Bounds on ground-state correlations in the Hubbard model with correlated hopping on the triangular lattice at n = 1

Spin-½ electrons move on an infinite two-dimensional lattice. The bond vectors, in the lattice basis, are (1,0), (0,1), (1,1). Each site has six bonds.

  H = Σ_bonds [−t T_ij + κ(X_ij + X_ji)] + Σ_sites U d_i,

with T_ij = Σ_σ (c†_iσ c_jσ + h.c.), n_i = n_i↑ + n_i↓, d_i = n_i↑ n_i↓ and X_ij = Σ_σ (c†_iσ c_jσ + h.c.) n_i,−σ. Here t = 1, κ = 0.2 and U = 4. There is n = 1 electron per site, and e is the ground-state energy per site. What can be proved about ⟨d(00)⟩ and ⟨T(00,01)⟩ and about other local means, in any ground state averaged over the translations and point symmetries of H? Sites are named by position, so 10 is the site at (1,0).

Bounds and proved ranges are rounded outwards (lower ends down, upper ends up), and a tiny safety margin can shift even round values. Percentages and ratios come from the printed numbers.

Averaging also over spin rotations changes none of the means bounded here. The state's expectation values (moments) have the given density, and obey four more kinds of constraint. Minimizing and maximizing a mean over all symmetric moments that do so is a semidefinite program, whose dual certifies the range.

Positivity: ⟨O†O⟩ ≥ 0 for every O on one bond, and for all linear combinations of the following. Operators are taken from windows: those of radius 0 to 3, counted in bonds, around the site 00 hold 1, 7, 19 and 37 sites. The largest supplies c_i; b_i. That of radius 1 supplies S_i; {n_i, n_i²}; c_i c_i; c†_i c_j; c_i c_j; ñ_i c_j; S_i c_j; c†_i c_j c_j; S_i S_j; S_i c_l. Here a pair i, j is a bond; l is two bonds from i; ñ_i = n_i − 1; b_iσ = (2n_i,−σ − 1)c_iσ; S is the spin. Adjoints and all spin components are included. Positivity is also imposed for all O on the sites 00 01 10 11. These involve 706 moments and give e ≥ −0.893.

Energy: a ground state lies below every trial state. Uncorrelated sites, filled at random so as to minimize just the on-site terms, have energy 0. A Hartree–Fock state in a quadrupled cell (local spins up to 0.32, hardly any net spin) gives e ≤ −0.603. Separate strips holding 5/6 of the bonds, in matrix-product states of bond dimension 120, give e ≤ −0.594. So the moments' energy is held below −0.603.

Stationarity: ⟨[H, O]⟩ = 0 for every number-conserving O. A search among O of low degree gave one independent equation with no new moments.

Stability: the state is a ground state of H − μN for some chemical potential μ, so ⟨O†[H − μN, O]⟩ ≥ 0. This is imposed for linear combinations of one-site operators from the window of radius 1. Since μ is unknown, they have to conserve N. For Hermitian O it is the sum rule ⟨[O, [H, O]]⟩ ≥ 0, and with Y_ij = Σ_σ (c†_iσ c_jσ + h.c.)(n_i,−σ − n_j,−σ)²:
  O = d(00) gives 3.6⟨X(00,01)⟩ + 0.6⟨Y(00,01)⟩ ≥ 0;
  O = n(00) gives 6⟨T(00,01)⟩ − 2.4⟨X(00,01)⟩ ≥ 0.

The table has the proved ranges as constraints are added, and then as some are weakened again.
constraints | ⟨d(00)⟩ | ⟨T(00,01)⟩ | seconds
single bonds and energy | 0.002 to 0.465 | 0.254 to 2.000 | <0.1
positivity and energy | 0.031 to 0.264 | 0.306 to 0.684 | 17
+ stationarity | 0.061 to 0.252 | 0.360 to 0.665 | 17
+ stability | 0.061 to 0.252 | 0.360 to 0.665 | 17
no energy ceiling | 0.000 to 0.501 | −0.001 to 0.665 | 13
no energy ceiling and no stability | 0.000 to 0.501 | −0.667 to 0.665 | 14
For ⟨d(00)⟩, stationarity narrows the range by 18%. With no ceiling it is 2.6 times as wide. For ⟨T(00,01)⟩, stationarity narrows the range by 19%. With no ceiling it is 2.2 times as wide, and there stability cuts 50% of the range.

With all constraints, and P_ij = c†_i↑ c†_i↓ c_j↓ c_j↑ + h.c., the proved ranges are these, beside uncertified values.
mean | bonds apart | proved range | best trial state
⟨d(00)⟩ | 0 | 0.061 to 0.252 | 0.150
⟨T(00,01)⟩ | 1 | 0.360 to 0.665 | 0.510
⟨T(01,10)⟩ | 2 | −0.421 to 0.216 | −0.145
⟨T(00,20)⟩ | 2 | −0.469 to 0.316 | −0.097
⟨S(00)·S(01)⟩ | 1 | −0.187 to 0.093 | −0.059
⟨S(00)·S(20)⟩ | 2 | −0.533 to 0.209 | −0.034
⟨S(01)·S(10)⟩ | 2 | −0.291 to 0.204 | 0.031
⟨n(00) n(01)⟩ | 1 | 0.847 to 1.163 | 0.961
⟨n(01) n(10)⟩ | 2 | 0.801 to 1.300 | 0.994
⟨n(00) n(20)⟩ | 2 | 0.632 to 1.356 | 0.998
⟨P(00,01)⟩ | 1 | −0.065 to 0.158 | 0.032

The sign of the spin correlation is left open for ⟨S(00)·S(01)⟩, ⟨S(00)·S(20)⟩ and ⟨S(01)·S(10)⟩. The energy itself is known to 48% of the 0.603 gained over the uncorrelated sites: −0.893 ≤ e ≤ −0.603.